Delsarte–Yudin bounds for 41 particles on the sphere S⁴ with the soft-core repulsion 1/(1 + (r/1.2)⁶)

N = 41 classical particles lie on the unit sphere in ℝ⁵, and r is the chord between two. The energy E sums 1/(1 + (r/1.2)⁶) over all 820 pairs, and E₀ is its minimum. Particles may coincide.

Bounds are rounded outwards (lower ones down, upper ones up). Gaps and the slack on the trial come from the printed bounds, and shares of the slack are rounded so that they add up.

Write 1/(1 + (r/1.2)⁶) as f(t), with t = x·y = 1 − r²/2. The zonal polynomials of S⁴ are P₁ = t, P₂ = (5t² − 1)/4, P₃ = (7t³ − 3t)/4, P₄ = (21t⁴ − 14t² + 1)/8, P₅ = (33t⁵ − 30t³ + 5t)/8, … By the addition theorem, each structure factor S_k = 1 + (2/41) Σ_pairs P_k(t) is a sum of squares. For h = Σ c_k P_k,
E = 840.5 c₀ − 20.5 h(1) + Σ_pairs (f − h) + 20.5 Σ_(k≥1) c_k S_k,
so E₀ ≥ 840.5 c₀ − 20.5 h(1) if h ≤ f and c₁, c₂, … ≥ 0. Numerically f = 0.373 + 0.609 P₁ + 0.306 P₂ − 0.0885 P₃ − 0.197 P₄ − 0.0865 P₅ + 0.0266 P₆ + … The negative P₃ term rules out h = f.

Linear programs find h, and interval arithmetic proves h ≤ f. The dual optimum (uncertified) gives a particle w partners at each contact point t, and its first negative S_k shows the least degree worth trying next.
degree | t (w) with w ≥ 0.01 | f(t) | lower bound | next S_k ≤ −0.002 (k ≤ 20) | seconds
1 | −0.025 (40) | 0.257 | 211.0 | S₂ = −9.0 | 0.03
2 | −1 (0.54), −0.178 (33.9), 1 (5.6) | 0.045, 0.186, 1 | 243.931 | – | 0.01

The best of 300 descents puts the particles on 6 sites, to within r = 0.02: 5 sites holding 7 and 1 site holding 6. Pairs of sites lie at t = −0.208 (×10), −0.183 (×5). Its S_k start 0.0037, 0.041, 12, 8.9, 3.6, 6.7. Its verified energy gives 243.931 ≤ E₀ ≤ 244.232. Random positions average 306.08, so the correlation energy (the amount that the upper bound saves) is 61.85. Relative to the correlation energy, the gap is 54% at degree 1 and 0.49% at 2.

A short certificate is exactly
h = 0.31457 + 0.4777 P₁ + 0.2077 P₂,
with h ≤ f proved on 14 subintervals. It has h(1) = 0.99997 against f(1) = 1, so E₀ ≥ 243.896. Its slack on the trial is 0.336. From unrounded values, the S_k supply 62.7% of that, including S₁ (10.9%) and S₂ (51.8%). The table shares out the rest, assigning the trial's pairs to the nearest local minimum of f − h.
t | P₁, P₂ | f | h | pairs | share of slack
−1 | −1, 1 | 0.04458 | 0.04457 | 0 | 0%
−0.178 | −0.178, −0.21 | 0.18589 | 0.18584 | 700 | 36.2%
1 | 1, 1 | 1.00000 | 0.99997 | 120 | 1.1%

The same h gives E₀ ≥ 0.157285N² − 0.499985N for every N.
N | lower | trial's sites × occupancy | upper
39 | 219.731 | 3×7 + 3×6 | 220.252
40 | 231.65 | 1×8 + 2×7 + 2×6 + 1×5 + 1×1 | 234.28
41 | 243.896 | 5×7 + 1×6 | 244.232
42 | 256.45 | 4×7 + 1×6 + 1×5 + 1×3 | 259.52
43 | 269.32 | 1×8 + 4×7 + 1×5 + 1×2 | 272.27

Must particles come close? If all pairs have r ≥ r₀, h ≤ f is only needed there, and degree 20 gives E ≥ 243.954 for r₀ = 0.02, E ≥ 244.074 for r₀ = 0.05 and E ≥ 244.502 for r₀ = 0.1. The last exceeds the upper bound, so every ground state has a pair with r < 0.1.